Limits on short-range order in an alloy on the simple cubic lattice

The infinite simple cubic lattice consists of the integer points (x, y, z), with metric R² = x² + y² + z². A fraction θ of the sites hold solute atoms (n = 1), and the rest host atoms (n = 0). Each symmetry class of pairs has a mean P = ⟨nᵢnⱼ⟩ and a Warren–Cowley parameter α = (P − θ²)/(θ − θ²).

class | R² | example | pairs per site
1 | 1 | (0,0,0) to (1,0,0) | 3
2 | 2 | (0,0,0) to (1,1,0) | 6
4 | 4 | (0,0,0) to (2,0,0) | 3
5 | 5 | (0,0,0) to (2,1,0) | 12

Bound α₅ from both sides, over all arrangements with (θ, α₁, α₂, α₄) = (1/4, 0.75, 0.6, 0.75), (1/5, 0.15, −0.25, 0.3), (2/5, −0.15, 0.05, −0.3), (1/3, 0.05, 0.05, 0.5) or (1/2, −0.3, −0.15, 0.4).

An inequality that holds in every state of a small cluster can be averaged over all the cluster's symmetry images. That makes it a linear constraint on the moments (θ, P₁, P₂, P₄, P₅) in any configuration, periodic or not. Below, a, b, c, … are the values on a cluster's sites, in order, and brackets give the classes of their pairs. Coexisting domains of periodic structures attain any weighted mean of their moments.

For (1/4, 0.75, 0.6, 0.75), P = (1 + 3α)/16.
Trivially P₁ ≥ 0, so α₁ ≥ −1/3. Let I be solute atoms only where 2x + 2y + z ≡ 0 mod 4 (4-site cell, space group I4/mmm), with moments (1/4, 0, 1/12, 1/6, 1/12). Pure I attains it.
On the pair a (0,0,0), b (1,0,0) [in class 1], L₁ = ⟨b(1−a)⟩ = θ − P₁ ≥ 0.
P₁ = θ − L₁ ≤ 1/4, so α₁ ≤ 1. Let II be the pure host, with moments (0, 0, 0, 0, 0). Let III be the pure solute, with moments (1, 1, 1, 1, 1). The mixture (3/4) II + (1/4) III attains it.

Now fix α₁ = 0.75, so that P₁ = 13/64.
On the right triangle a (0,0,0), b (1,0,0), c (0,1,0) [ab, ac in class 1; bc in 2], the integer N = b+c−a has ⟨N⟩ = θ and ⟨N²⟩ = 3θ − 4P₁ + 2P₂, so N(N−1) ≥ 0 gives L₂ = θ − 2P₁ + P₂ ≥ 0.
P₂ = 2P₁ + L₂ − θ ≥ 5/32, so α₂ ≥ 1/2. Let IV be solute atoms only where z ≡ 0 mod 2 (2-site cell, space group P4/mmm), with moments (1/2, 1/3, 1/6, 1/2, 1/3). The mixture (39/64) II + (9/32) IV + (7/64) III attains it.
On (0,0,0), (1,1,0) [in class 2], L₃ = ⟨a(1−b)⟩ = θ − P₂ ≥ 0.
P₂ = θ − L₃ ≤ 1/4, so α₂ ≤ 1. Let V be solute atoms only where x + y + z ≡ 0 mod 2 (2-site cell, rock-salt order), with moments (1/2, 0, 1/2, 1/2, 0). The mixture (45/64) II + (3/32) V + (13/64) III attains it.

Now fix α₂ = 0.6, so that P₁ = 13/64 and P₂ = 7/40.
On (0,0,0), (1,0,0), (2,0,0) [ab, bc in 1; ac in 4], (a−b+c)(a−b+c−1) ≥ 0 gives L₄ = θ − 2P₁ + P₄ ≥ 0.
P₄ = 2P₁ + L₄ − θ ≥ 5/32, so α₄ ≥ 1/2. Let VI be solute atoms only where 3y + 2z ≡ 0, 1, 3, 10 mod 12 (12-site cell, space group Cmmm), with moments (1/3, 2/9, 5/36, 1/9, 5/72). Let VII be solute atoms only where x + 8y − z ≡ 0, 1, 4, 5, 8, 9, 13, 14 mod 18 (18-site cell, space group P2₁/m), with moments (4/9, 2/9, 11/54, 0, 1/6). The mixture (2589/5120) II + (837/2560) VI + (243/5120) VII + (307/2560) III attains it.
On (0,0,0), (2,0,0) [in class 4], L₅ = ⟨b(1−a)⟩ = θ − P₄ ≥ 0.
P₄ = θ − L₅ ≤ 1/4, so α₄ ≤ 1. Let VIII be solute atoms only where y + z ≡ 0 mod 2 (2-site cell, space group P4/mmm), with moments (1/2, 1/6, 1/6, 1/2, 1/6). The mixture (51/80) II + (9/160) VIII + (27/160) IV + (11/80) III attains it.

Now fix α₄ = 0.75, so that P₁ = 13/64, P₂ = 7/40 and P₄ = 13/64.
On (0,0,0), (2,0,0), (0,1,0) [ac in 1; ab in 4; bc in 5], (b+c−a)(b+c−a−1) ≥ 0 gives L₆ = θ − P₁ − P₄ + P₅ ≥ 0.
P₅ = P₁ + P₄ + L₆ − θ ≥ 5/32, so α₅ ≥ 1/2. Let IX be solute atoms only at (0,0,0), with periods (1,1,1), (1,−1,1), (−1,1,1) (4-site cell, space group Im-3m), with moments (1/4, 0, 0, 1/4, 0). Let X be solute atoms only where z ≡ 0, 1 mod 4 (4-site cell, space group P4/mmm), with moments (1/2, 5/12, 1/3, 1/3, 1/4). The mixture (69/128) II + (3/40) IX + (9/320) IV + (9/32) X + (49/640) III attains it.
On a (0,0,0), b (1,0,0), c (2,0,0), d (0,1,0), e (1,1,0), f (2,1,0), g (1,2,0) [ab, ad, bc, be, cf, de, ef, eg in 1; ae, bd, bf, ce, dg, fg in 2; ac, bg, df in 4; af, ag, cd, cg in 5], N = b+d+f+g−a−c−e has ⟨N⟩ = θ and ⟨N²⟩ = 7θ − 16P₁ + 12P₂ + 6P₄ − 8P₅, so N(N−1) ≥ 0 gives L₇ = 3θ − 8P₁ + 6P₂ + 3P₄ − 4P₅ ≥ 0.
P₅ = (3θ − 8P₁ + 6P₂ + 3P₄ − L₇)/4 ≤ 251/1280, so α₅ ≤ 57/80. Let XI be solute atoms only where x + y − z ≡ 0, 1 mod 4 (4-site cell, space group R-3m), with moments (1/2, 1/4, 1/4, 0, 1/4). Let XII be host atoms only where 3x − 3y + 2z ≡ 0, 1, 3, 10 mod 12 (12-site cell, space group Cmcm), with moments (2/3, 1/2, 4/9, 1/3, 5/12). The mixture (81/128) II + (3/80) XI + (9/64) IV + (27/320) XII + (67/640) III attains it. These bounds on α₅ span 16% of a lone pair's range, −1/3 to 1. They rule out α₅ = 0.

For (1/5, 0.15, −0.25, 0.3), P = (1 + 4α)/25, so P₁ = 8/125, P₂ = 0 and P₄ = 11/125.
On a (0,0,−1), b (0,−1,0), c (−1,0,0), d (0,0,0), e (1,0,0), f (0,1,0), g (1,1,0), k (0,0,1), l (1,0,1), m (0,1,1), add these lines, whose means follow the arrows:
  e + f + k − (a + b + c + d + g + l + m) → −4θ
  ad + bd + cd − (de + df + dk + eg + el + fg + fm + kl + km) → −6P₁
  2(dg + dl + dm + gl + gm + lm) + ab + ac + bc + ef + ek + fk → 18P₂
  al + am + bg + bm + cg + cl → 6P₅
  ag + bl + cm − (em + fl + gk) → 0, in a further class 3, with R² = 3
Over 2¹⁰ states the least sum is −1, so L₈ = 1 − 4θ − 6P₁ + 18P₂ + 6P₅ ≥ 0.
P₅ = (4θ + 6P₁ + L₈ − 1 − 18P₂)/6 ≥ 23/750, so α₅ ≥ −7/120. Let XIII be solute atoms only where 2y − z ≡ 0 mod 6 (6-site cell, space group P2/m), with moments (1/6, 1/18, 0, 1/18, 1/72). Let XIV be solute atoms only where 2y − z ≡ 0 mod 5 (5-site cell, space group P4/m), with moments (1/5, 1/15, 0, 1/15, 1/30). Let XV be solute atoms only at (0,0,0), with periods (1,0,0), (0,2,0), (0,0,2) (4-site cell, space group P4/mmm), with moments (1/4, 1/12, 0, 1/4, 1/12). The mixture (24/125) XIII + (17/25) XIV + (4/125) IX + (12/125) XV only reaches −1/24.
On a (0,0,−1), b (1,0,−1), c (0,−1,0), d (1,−1,0), e (−1,0,0), f (0,0,0), g (1,0,0), k (2,0,0), l (0,1,0), m (1,1,0), o (0,0,1), p (1,0,1), add:
  4(f + g) + 2(e + k) + a + b + c + d + l + m + o + p → 20θ
  −2(ab + cd + lm + op) − 4(af + bg + cf + dg + fl + fo + gm + gp) − 6(ef + gk) − 8fg → −60P₁
  6(ag + bf + cg + df + fm + fp + gl + go) + 3(ac + ae + al + bd + bk + bm + ce + co + dk + dp + el + eo + km + kp + lo + mp) → 96P₂
  4(eg + fk) + 2(ao + bp + cl + dm) → 16P₄
  −2(ap + bo + cm + dl) − 3(ak + be + ck + de + em + ep + kl + ko) → −32P₅
Over 2¹² states the least sum is 0, so L₉ = 5θ − 15P₁ + 24P₂ + 4P₄ − 8P₅ ≥ 0.
P₅ = (5θ − 15P₁ + 24P₂ + 4P₄ − L₉)/8 ≤ 49/1000, so α₅ ≤ 9/160. Let XVI be solute atoms only where 3x + 5y − z ≡ 0, 1 mod 12 (12-site cell, space group P-1), with moments (1/6, 1/36, 0, 0, 5/144). Let XVII be solute atoms only where 2y + z ≡ 0 mod 4 (4-site cell, space group Cmmm), with moments (1/4, 1/12, 0, 1/6, 1/12). The mixture (8/125) II + (12/125) XVI + (13/25) XIV + (8/25) XVII only reaches 11/240. These bounds on α₅ span 9.2% of a lone pair's range, −1/4 to 1.

For (2/5, −0.15, 0.05, −0.3), P = (4 + 6α)/25, so P₁ = 31/250, P₂ = 43/250 and P₄ = 11/125.
On a cluster of 14 sites, optimized weights (not listed), checked on all 2¹⁴ states, give L₁₀ = 38 − 148θ + 52P₁ + 40P₂ + 33P₄ + 52P₅ ≥ 0.
P₅ = (148θ + L₁₀ − 38 − 52P₁ − 40P₂ − 33P₄)/52 ≥ 621/6500, so α₅ ≥ −419/1560. Let XVIII be solute atoms only at (0,0,0), (1,0,1), (0,1,1), (1,0,2), (1,1,2), (0,1,3), with periods (2,2,0), (2,0,2), (0,2,2) (16-site cell, space group R3m), with moments (3/8, 1/16, 3/16, 1/8, 1/16). Let XIX be solute atoms only at (0,0,0), (0,1,0), (1,0,1), (1,0,2), (0,1,3), (1,1,3), with periods (2,2,0), (2,0,2), (0,2,2) (16-site cell, space group Ima2), with moments (3/8, 1/8, 1/8, 0, 1/8). Let XX be solute atoms only at (0,0,0), (1,0,0), (0,2,0), (0,1,1), with periods (1,1,1), (1,1,−2), (1,−2,1) (9-site cell, space group C2), with moments (4/9, 5/27, 4/27, 5/27, 4/27). The mixture (392/1125) XVIII + (352/1125) XIX + (21/125) XX + (18/125) VII + (2/75) V only reaches −113/540.
On (0,0,0), (2,0,0), (1,2,0) [ab in 4; ac, bc in 5], (a+b−c)(a+b−c−1) ≥ 0 gives L₁₁ = θ + P₄ − 2P₅ ≥ 0.
P₅ = (θ + P₄ − L₁₁)/2 ≤ 61/250, so α₅ ≤ 7/20. Let XXI be solute atoms only at (0,0,0), (2,1,0), (1,2,0), (1,0,1), (3,1,1), (0,2,1), (1,1,2), (0,1,3), with periods (2,2,2), (2,−2,2), (−2,2,2) (32-site cell, space group Ia-3d), with moments (1/4, 0, 1/16, 0, 1/8). Let XXII be solute atoms only at (0,0,−1), (0,1,−1), (−1,0,0), (0,0,0), (2,1,0), (0,2,0), (1,2,0), (1,3,0), (1,0,1), (−1,1,1), (0,2,1), (0,4,1), (1,4,1), (1,1,2), (1,2,2), (0,1,3), (1,1,3), (0,0,4), (0,1,4), (0,0,6), with periods (2,2,−2), (3,0,3), (0,3,3) (54-site cell, space group P-3c1), with moments (10/27, 1/9, 1/9, 2/27, 7/36). Let XXIII be solute atoms only where x + 2y − z ≡ 0, 1 mod 4 (4-site cell, space group Cmcm), with moments (1/2, 1/6, 1/4, 1/6, 1/3). The mixture (6/125) II + (24/125) XXI + (27/125) XXII + (54/125) XXIII + (14/125) XI only reaches 13/40. These bounds on α₅ span 37% of a lone pair's range, −2/3 to 1.

For (1/3, 0.05, 0.05, 0.5), P = (1 + 2α)/9, so P₁ = 11/90, P₂ = 11/90 and P₄ = 2/9.
On a cluster of 14 sites, optimized weights (not listed), checked on all 2¹⁴ states, give L₁₂ = 1 − θ − 6P₁ + 3P₂ − 3P₄ + 9P₅ ≥ 0.
P₅ = (θ + 6P₁ + 3P₄ + L₁₂ − 1 − 3P₂)/9 ≥ 11/270, so α₅ ≥ −19/60. Let XXIV be solute atoms only at (0,0,−1), (0,0,0), (1,0,0), (0,1,0), (0,3,0), (1,1,1), (0,1,2), (0,2,2), (0,3,2), (0,1,4), with periods (2,0,0), (1,2,3), (1,2,−3) (24-site cell, space group Imma), with moments (5/12, 5/36, 2/9, 11/36, 5/72). The mixture (1/3) IX + (2/5) VI + (1/5) XXIV + (1/30) V + (1/30) VIII only reaches −23/80.
On a (0,0,0), b (2,0,0), c (0,1,0), d (1,1,0), e (2,1,0), f (1,2,0), g (0,0,1), k (1,0,1), l (2,0,1), m (0,1,1), o (2,1,1), p (1,2,1), r (1,0,2), s (1,1,2), add:
  4(a + b + p + s) + 2(m + o) + c + e + g + l → 24θ
  4(df + kr) + 3(cm + eo + gm + lo) + 2(cd + de + gk + kl) + ac + ag + be + bl → 32P₁
  2(am + bo + cf + cg + ef + el + gr + lr) − 2(ad + ak + bd + bk) → 8P₂
  −2(ce + gl) − 4(ds + kp + mo) → −16P₄
  −2(af + ar + bf + br + cs + es + gp + lp) − 3(ae + al + bc + bg + co + em + go + lm) − 4(fs + pr) → −48P₅
  2(ap + as + bp + bs) − 2(ao + bm + cl + eg) → 0, in a further class 6, with R² = 6
Over 2¹⁴ states the least sum is 0, so L₁₃ = 3θ + 4P₁ + P₂ − 2P₄ − 6P₅ ≥ 0.
P₅ = (3θ + 4P₁ + P₂ − 2P₄ − L₁₃)/6 ≤ 7/36, so α₅ ≤ 3/8. Let XXV be solute atoms only at (0,0,0), (1,0,1), with periods (2,0,0), (1,2,0), (1,0,2) (8-site cell, space group Fmmm), with moments (1/4, 1/24, 1/24, 1/12, 1/8). Let XXVI be solute atoms only where 4x + 5y − 2z ≡ 0, 1, 2, 3, 4 mod 10 (10-site cell, space group P2/m), with moments (1/2, 2/15, 4/15, 3/10, 17/60). The mixture (1/7) II + (4/105) I + (12/35) XXV + (16/63) XXVI + (2/9) IV only reaches 51/140. These bounds on α₅ span 46% of a lone pair's range, −1/2 to 1.

For (1/2, −0.3, −0.15, 0.4), P = (1 + α)/4, so P₁ = 7/40, P₂ = 17/80 and P₄ = 7/20.
On the sites of L₇, N = a+b+c+d+e+f+g has ⟨N⟩ = 7θ and ⟨N²⟩ = 7θ + 16P₁ + 12P₂ + 6P₄ + 8P₅, so (N−3)(N−4) ≥ 0 gives L₁₄ = 6 − 21θ + 8P₁ + 6P₂ + 3P₄ + 4P₅ ≥ 0.
P₅ = (21θ + L₁₄ − 6 − 8P₁ − 6P₂ − 3P₄)/4 ≥ 31/160, so α₅ ≥ −9/40. Let XXVII be solute atoms only where 3x + 4y − 3z ≡ 0, 1, 2, 3, 8, 10 mod 12 (12-site cell, space group Pmc2₁), with moments (1/2, 1/6, 5/18, 1/6, 1/4). The mixture (1/40) V + (3/5) VIII + (9/40) XXVII + (3/20) XI attains it.
On a cluster of 17 sites, optimized weights (not listed), checked on all 2¹⁷ states, give L₁₅ = 9 − 24θ + 28P₁ + 36P₂ − 6P₄ − 28P₅ ≥ 0.
P₅ = (9 − 24θ + 28P₁ + 36P₂ − 6P₄ − L₁₅)/28 ≤ 149/560, so α₅ ≤ 9/140. Let XXVIII be solute atoms only where 12x + 4y + 3z ≡ 0, 1, 3, 5, 6, 8, 10, 11, 14, 16, 19, 21 mod 24 (24-site cell, space group Fmmm), with moments (1/2, 11/72, 2/9, 13/36, 1/4). The mixture (2/5) XXVIII + (7/30) VIII + (17/60) XXIII + (1/12) IV only reaches 2/45. These bounds on α₅ span 14% of a lone pair's range, −1 to 1.

The searches whose results were kept took 10 s.